Low levels of a Coulomb-plus-logarithmic potential for strangeonium, bounded by tangent power laws

In the continuum in three dimensions, H = −2∇² + V(r), in GeV and GeV⁻¹, for two quarks of mass 0.5, with V(r) = −0.3/r + 0.6 ln r. A level (n,ℓ) has n radial nodes and angular momentum ℓ. Bound (0,0), (0,1), (1,0), (0,2), (0,3), (0,4), (2,1), (1,3) and (3,0), with errors relative to each level's kinetic energy.

Bounds are rounded outwards (lower ones down, upper ones up). Errors and gaps come from the printed numbers.

Here V′ = 0.3/r² + 0.6/r is positive, and V″ = −0.6(1 + r)/r³. If V is a convex function of h(r), each tangent c + a h lies below V and bounds every level from below, by min–max. Concavity gives upper bounds. Any contact radius t is valid. The tables round the best t, and give the tangent's a and c, the level in the potential a h, and the bound that results. Errors are measured from the middle of the node count's intervals, in the last table.

For h = −1/r, rV″ + 2V′ = 0.6/r is positive, so V is convex in h. Then a = 0.3 + 0.6t and c = 0.6(1 + ln(t)). The Coulomb levels give E ≥ c − 0.125a²/N², with N = n + ℓ + 1. This is best where t³V′ = 0.3t + 0.6t² equals 4N².
level | N | t | a | c | level of a h | lower | error
(0,0) | 1 | 2.3 | 1.680 | 1.0997 | −0.3528 | 0.746 | 34%
(0,1) | 2 | 4.9 | 3.240 | 1.5535 | −0.3281 | 1.225 | 19%
(1,0) | 2 | 4.9 | 3.240 | 1.5535 | −0.3281 | 1.225 | 56%
(0,2) | 3 | 7.5 | 4.800 | 1.8089 | −0.3200 | 1.488 | 13%
(0,3) | 4 | 10.1 | 6.360 | 1.9875 | −0.3160 | 1.671 | 10%
(0,4) | 5 | 12.7 | 7.920 | 2.1250 | −0.3136 | 1.811 | 8.1%
(2,1) | 4 | 10.1 | 6.360 | 1.9875 | −0.3160 | 1.671 | 49%
(1,3) | 5 | 12.7 | 7.920 | 2.1250 | −0.3136 | 1.811 | 24%
(3,0) | 4 | 10.1 | 6.360 | 1.9875 | −0.3160 | 1.671 | 69%

For h = r², rV″ − V′ = −0.9/r² − 1.2/r is negative, so V is concave in h. Then a = 0.15(1 + 2t)/t³ and c = 0.15(−3/t − 2 + 4 ln(t)). The oscillator gives E ≤ c + M√(2a), with M = 4n + 2ℓ + 3. This is best where t³V′ = 0.3t + 0.6t² equals M².
level | M | t | a | c | level of a h | upper | error
(0,0) | 3 | 3.6 | 0.026363 | 0.3436 | 0.6889 | 1.033 | 45%
(0,1) | 5 | 6.2 | 0.008434 | 0.7221 | 0.6494 | 1.372 | 26%
(1,0) | 7 | 8.8 | 0.004094 | 0.9537 | 0.6334 | 1.588 | 54%
(0,2) | 7 | 8.8 | 0.004094 | 0.9537 | 0.6334 | 1.588 | 18%
(0,3) | 9 | 11.4 | 0.002410 | 1.1207 | 0.6248 | 1.746 | 14%
(0,4) | 11 | 14 | 0.0015853 | 1.2513 | 0.6194 | 1.871 | 11%
(2,1) | 13 | 16.5 | 0.0011353 | 1.3547 | 0.6195 | 1.975 | 47%
(1,3) | 13 | 16.5 | 0.0011353 | 1.3547 | 0.6195 | 1.975 | 29%
(3,0) | 15 | 19.1 | 0.0008439 | 1.4463 | 0.6162 | 2.063 | 56%

For h = ln r, rV″ + V′ = −0.3/r² is negative, so V is concave in h. Then a = 0.3/t + 0.6 and c = −0.3(1 + ln(t))/t. By scaling, E ≤ c + a[ε − ½ ln(0.5a)], where ε is a node-count bound for −∇² + ln r.
level | ε | t | a | c | level of a h | upper | error
(0,0) | 1.0444 | 2.9 | 0.70345 | −0.2136 | 1.1022 | 0.889 | 5.7%
(0,1) | 1.6412 | 5.5 | 0.654545 | −0.14753 | 1.43979 | 1.2923 | 1.6%
(1,0) | 1.8475 | 6.8 | 0.64412 | −0.1287 | 1.5549 | 1.427 | 5.1%
(0,2) | 2.0134 | 8 | 0.637500 | −0.115479 | 1.647985 | 1.5326 | 0.76%
(0,3) | 2.2842 | 10.6 | 0.628302 | −0.09512 | 1.79892 | 1.7038 | 0.42%
(0,4) | 2.4972 | 13.2 | 0.6227273 | −0.081369 | 1.918372 | 1.83701 | 0.28%
(2,1) | 2.491 | 13.1 | 0.622901 | −0.08182 | 1.91496 | 1.8332 | 2.1%
(1,3) | 2.5798 | 14.4 | 0.620833 | −0.07640 | 1.96476 | 1.8884 | 0.79%
(3,0) | 2.5958 | 14.6 | 0.62055 | −0.0756 | 1.9739 | 1.899 | 3.5%

A validated node count gives the true levels. They are shown with the gap between the best bounds above, the uncertified kinetic energy and mean radius, and the local power 1 + rV″/V′ there:
level | E between | envelope gap | ⟨T⟩ | ⟨r⟩ | power
(0,0) | 0.8684 and 0.8685 | 39% | 0.363 | 3.28 | −0.13
(0,1) | 1.28712 and 1.28713 | 20% | 0.330 | 5.89 | −0.08
(1,0) | 1.4102 and 1.4103 | 61% | 0.331 | 7.74 | −0.06
(0,2) | 1.53017 and 1.53018 | 14% | 0.320 | 8.48 | −0.06
(0,3) | 1.70248 and 1.70249 | 10% | 0.315 | 11.1 | −0.04
(0,4) | 1.836130 and 1.836131 | 8.3% | 0.312 | 13.6 | −0.04
(2,1) | 1.82666 and 1.82667 | 51% | 0.315 | 14.9 | −0.03
(1,3) | 1.88592 and 1.88593 | 25% | 0.312 | 15.6 | −0.03
(3,0) | 1.8880 and 1.8881 | 72% | 0.315 | 16.8 | −0.03

Of the eight steps between these levels in order of energy, the envelopes prove (0,0) < (0,1), (1,0) < (0,2) and (0,2) < (0,3). Convexity in −1/r itself (Baumgartner–Grosse–Martin) puts (1,0) above (0,1), (1,3) above (0,4) and (3,0) above (2,1), in fact by 0.12, 0.050 and 0.061. Concavity in r² puts (1,0) below (0,2) and (2,1) below (1,3), in fact by 0.12 and 0.059.